Charge transfer with four strictly correlated electrons on 8 sites of a simple cubic lattice

A finite lattice model has four electrons, at most one per site. The sites are A (2,0,0), B (2,0,1), C (2,1,1), D (2,2,1), E (0,0,2), F (1,0,2), G (2,0,2), H (2,1,2). The screened pair energy 200 exp(−r/2)/r is rounded to w = 121, 70, 49, 37, 29, 24, 17, 15 at squared distances r² = 1, 2, 3, 4, 5, 6, 8, 9. For 0 ≤ x ≤ 0.9 the mean occupations are ρ = A 0.1 + x, B 0.9 − x, C 0.9 − x, D 0.2, E x, F 0.5, G 0.7, H 0.7. A plan is a mixture of configurations (lists of occupied sites) with these means, and V(x) is the least mean repulsion of any plan.

The pair energies are
    B   C   D  E   F   G   H
A 121  70  29 17  29  37  29
B     121  37 29  70 121  70
C         121 24  49  70 121
D             15  24  29  70
E                121  37  29
F                    121  70
G                        121

Lower bounds. For a potential u on the sites, let c be the least of repulsion minus summed u over the 70 configurations. Averaging over a plan gives V(x) ≥ c + Σ u_i ρ_i(x), a line of slope u_A + u_E − u_B − u_C. Each u below is optimal at the stated x, and a configuration that attains c is in brackets.
1. At x = 0, u = (138, 314, 273, 97, 0, 150, 273, 222) has c = 540 − 998 = −458 (ABCG) and Σuρ = 983 − 449x, so V ≥ 525 − 449x.
2. At x = 0.9, u = (93, 187, 91, 0, 93, 198, 173, 106) has c = 389 − 584 = −195 (ABFH) and Σuρ = 553.8 − 92x, so V ≥ 358.8 − 92x.
3. Lines 1 and 2 cross at x ≈ 0.47, where u = (66, 203, 178, 18, 0, 121, 205, 193) has c = 389 − 583 = −194 (ABFH) and Σuρ = 692.2 − 315x, so V ≥ 498.2 − 315x.
4. Lines 1 and 3 cross at x = 0.2, where u = (89, 249, 201, 41, 0, 134, 241, 206) has c = 389 − 678 = −289 (ABFH) and Σuρ = 802 − 361x, so V ≥ 513 − 361x.
5. Lines 2 and 3 cross at x ≈ 0.63, where u = (48, 142, 107, 0, 48, 169, 144, 122) has c = 389 − 481 = −92 (ABFH) and Σuρ = 499.6 − 153x, so V ≥ 407.6 − 153x.
6. Lines 1 and 4 cross at x ≈ 0.14, where u = (92, 268, 217, 41, 0, 150, 273, 222) has c = 499 − 855 = −356 (ABGH) and Σuρ = 875.4 − 393x, so V ≥ 519.4 − 393x.
7. Lines 3 and 4 cross at x ≈ 0.32, where u = (76, 223, 188, 28, 0, 121, 215, 193) has c = 389 − 613 = −224 (ABFH) and Σuρ = 729.2 − 335x, so V ≥ 505.2 − 335x.
8. Lines 3 and 5 cross at x ≈ 0.56, where u = (48, 185, 160, 0, 48, 169, 187, 175) has c = 389 − 577 = −188 (ABFH) and Σuρ = 653.2 − 249x, so V ≥ 465.2 − 249x.

Upper bounds. At both ends, and wherever the highest line changes, a plan attains it:
x = 0: 0.3 BCFH + 0.2 BCFG + 0.2 BCGH + 0.1 ACGH + 0.1 BCDG + 0.1 BDGH costs 0.3·501 + 0.2·552 + 0.2·624 + 0.1·448 + 0.1·499 + 0.1·448 = 525.
Lines 1 and 6, x = 5.6/56 = 0.1: 0.3 BCFH + 0.2 ACGH + 0.2 BCFG + 0.2 BDGH + 0.1 BCEG costs 0.3·501 + 0.2·448 + 0.2·552 + 0.2·448 + 0.1·402 = 480.1.
Lines 6 and 4, x = 6.4/32 = 0.2: 0.3 BCFH + 0.2 ACFG + 0.2 BDGH + 0.1 ACGH + 0.1 BCEG + 0.1 BEGH costs 0.3·501 + 0.2·376 + 0.2·448 + 0.1·448 + 0.1·402 + 0.1·407 = 440.8.
Lines 4 and 7, x = 7.8/26 = 0.3: 0.2 ACFG + 0.2 ACGH + 0.2 BDFH + 0.2 BEGH + 0.1 BCEG + 0.1 BCFH costs 0.2·376 + 0.2·448 + 0.2·341 + 0.2·407 + 0.1·402 + 0.1·501 = 404.7.
Lines 7 and 3, x = 7/20 = 0.35: 0.25 BEGH + 0.2 ACFG + 0.2 BDFH + 0.15 ACGH + 0.1 ACEG + 0.1 BCFH costs 0.25·407 + 0.2·376 + 0.2·341 + 0.15·448 + 0.1·255 + 0.1·501 = 387.95.
Lines 3 and 8, x = 33/66 = 0.5: 0.3 AEGH + 0.2 ACFG + 0.2 BDFH + 0.1 ACEG + 0.1 BCFH + 0.1 BEGH costs 0.3·270 + 0.2·376 + 0.2·341 + 0.1·255 + 0.1·501 + 0.1·407 = 340.7.
Lines 8 and 5, x = 57.6/96 = 0.6: 0.4 AEGH + 0.2 ACFG + 0.2 BDFH + 0.1 ACEG + 0.1 BEFH costs 0.4·270 + 0.2·376 + 0.2·341 + 0.1·255 + 0.1·389 = 315.8.
Lines 5 and 2, x = 48.8/61 = 0.8: 0.4 AEGH + 0.2 ADFG + 0.2 AEFH + 0.1 ACEG + 0.1 BEFH costs 0.4·270 + 0.2·269 + 0.2·295 + 0.1·255 + 0.1·389 = 285.2.
x = 0.9: 0.4 AEGH + 0.3 AEFH + 0.1 ADEG + 0.1 ADFG + 0.1 AEFG costs 0.4·270 + 0.3·295 + 0.1·164 + 0.1·269 + 0.1·362 = 276.
Mixing neighbouring plans attains it in between, so V is exact throughout. Its greatest sag below its end-to-end chord is 45.97, and relative to that the largest gap was 77% with 2 lines, 23% with 3 or 4 and 8.5% with 5 to 7.

At a kink two potentials are optimal, so their difference stops a combination of counts n from fluctuating:
x | slope | in every optimal plan
0.1 | −449 → −393 | 28n(CD) + 23n(AB) = 51
0.2 | −393 → −361 | 16n(DE) + 13n(A) − 3n(B) − 16n(G) = −3
0.3 | −361 → −335 | n(E) − n(BG) = −1
0.35 | −335 → −315 | n(EFH) − n(B) = 1
0.5 | −315 → −249 | n(EF) = 1
0.6 | −249 → −153 | 53n(CH) + 43n(BG) = 96
0.8 | −153 → −92 | 61n(CH) + 45n(D) + 16n(FG) = 77, and also n(CDH) = 1
For any bias b between −249 and −153, V(x) − bx is least at x = 0.6.